Weighted clusters for the spin-3/2 Heisenberg model on the square-kagome lattice, J = (1, 1)

Spins 3/2 sit on the infinite square-kagome lattice (corner-sharing triangles around squares and octagons). Its 2D cell has six sites (A1, A2, B1 to B4), and B2(0,1) is B2 shifted by (0,1) cells. Each cell's twelve bonds form two symmetry classes:
class 1, J₁ = 1: A1–B1, A1–B2(0,1), A1–B3, A1–B4(0,1), A2–B1(−1,0), A2–B2(−1,0), A2–B3, A2–B4 (making a connected net)
class 2, J₂ = 1: B1–B2, B1–B3, B2–B4, B3–B4 (making squares)
H = Σ J Sᵢ·Sⱼ counts each bond once, with ħ = 1. Bound the ground-state energy per site, e.

Bounds are rounded outwards (lower ones down, upper ones up), and a tiny safety margin can shift even round values. Gaps and percentages come from the printed numbers.

Let c₁, c₂ be the means of ⟨S·S⟩ over each class. Then e = (4/3)c₁ + (2/3)c₂. Adding angular momenta shows 2c₁ + c₂ ≥ −21/4 on a triangle (A1, B1, B3). Multiplying by 2/3 gives e ≥ −3.5000.

Any state bounds e from above. These repeat a unit along the given cell vectors, perhaps with commuting or disjoint gates on top, so that interval arithmetic can evaluate them on the infinite lattice.
optimized unit | repeated by | e ≤
six unentangled spins | (1,0) (0,1) | −2.25 + 10⁻⁶
six spins with 12 commuting gates exp(−iθSᶻSᶻ), one a bond, in local axes | (1,0) (0,1) | −2.6363
three 8-site clusters | (2,−2) (1,1) | −2.6563
three 8-site clusters joined by six 2-site gates | (2,−2) (1,1) | −2.7264

For Anderson's cluster bound, spread one cell's total couplings, 8 for c₁ and 4 for c₂, over the matching terms in a cluster, to make an operator W. Averaged over its symmetry copies, ⟨W⟩ = 6e in the ground state, so e ≥ λ/6 for its lowest eigenvalue λ. The weights can be tuned, and other terms added with weights that cancel over equivalent places, since neither changes that average. These are five of 34 clusters tried with tuned weights, each the best trade-off of bound and simplicity in its size range, except IV, picked as a weaker contrast:
I, a class-1 bond with two of its five neighbours: A1, B1, B3, A2(1,0)
II, B1 with its four neighbours: B1, B2, B3, A1, A2(1,0)
III, B1 with its four neighbours and one further site: B1, B2, B3, B4, A1, A2(1,0)
IV, a triangle with two of its six neighbours and one further site: A1, B1, B3, B2, B4, A1(0,−1)
V, a class-2 square with its four neighbours: B1, B2, B4, B3, A1, A2, A1(0,−1), A2(1,0)

The table has certified lower bounds on e, with the number of free weights in brackets. The gap is from a row's best bound to the best trial state's energy, relative to that energy's magnitude, 2.7264.
cluster | sites | bonds by class | equal weights | tuned weights | added pair terms | added four-site terms | gap | seconds
I | 4 | 3+1 | −3.9141 | −3.4916 (2) | −3.3738 (4) | none free | 24% | <0.1
II | 5 | 4+2 | −3.3334 | −3.1609 (1) | −3.1331 (2) | none free | 15% | <0.1
III | 6 | 4+4 | −4.1831 | −3.1609 (2) | −3.1291 (8) | −3.1252 (14) | 15% | 0.6
IV | 6 | 4+4 | −4.1882 | −3.5001 (1) | −3.3838 (2) | −3.3640 (3) | 23% | 0.4
V | 8 | 8+4 | −3.0527 | none free | none free | not run | 12% | 2
The 5 sites of II beat the 6 of IV by 0.2309.

Number the sites of V from 1 to 8. Equal weights put 1 for c₁ on 1–5, 1–8, 2–7, 2–8, 3–6, 3–7, 4–5, 4–6; 1 for c₂ on 1–2, 1–4, 2–3, 3–4. For total Sᶻ = 0, 1, 2, 3, 4, W's lowest levels are −18.3160, −18.3160, −18.3160, −17.8736, −16.9807, and no other sector goes below the least of them. Interval Cholesky factorization proves W ≥ −18.3161, so e ≥ −3.0527.

So −3.0527 ≤ e ≤ −2.7264, which is 0.4764 to 0.8027 below the unentangled state's −2.25.
uncertified mean | optimum of cluster V | best trial state | difference × coefficient in e
c₁ | −1.8197 | −1.3107 | 0.6787
c₂ | −0.9395 | −1.4683 | −0.3525
The last column adds up to 0.3262, which differs from cluster V's gap of 0.3263 owing to rounding.

Retuning cluster II, without added terms, at other values of J₂ gives these bounds, beside its uncertified means:
J₂ | e ≥ | c₁ | c₂
0.25 | −3.5343 | −2.89 | 1.93
0.5 | −3.2293 | −2.85 | 1.70
0.75 | −3.0823 | −2.34 | 0.06
1.25 | −3.4086 | −1.40 | −1.86
1.5 | −3.7552 | −1.12 | −2.26
2 | −4.5735 | −0.84 | −2.59
Used as a trial state at another J₂, the original ground state has energy e + ((2/3)c₂)(J₂ − 1), which can't be below that row's bound. Since e ≤ −2.7264, J₂ = 2 gives c₂ ≥ (−4.5735 + 2.7264)/(2/3) ≥ −2.771 and J₂ = 0.5 gives c₂ ≤ (−3.2293 + 2.7264)/(−1/3) ≤ 1.509.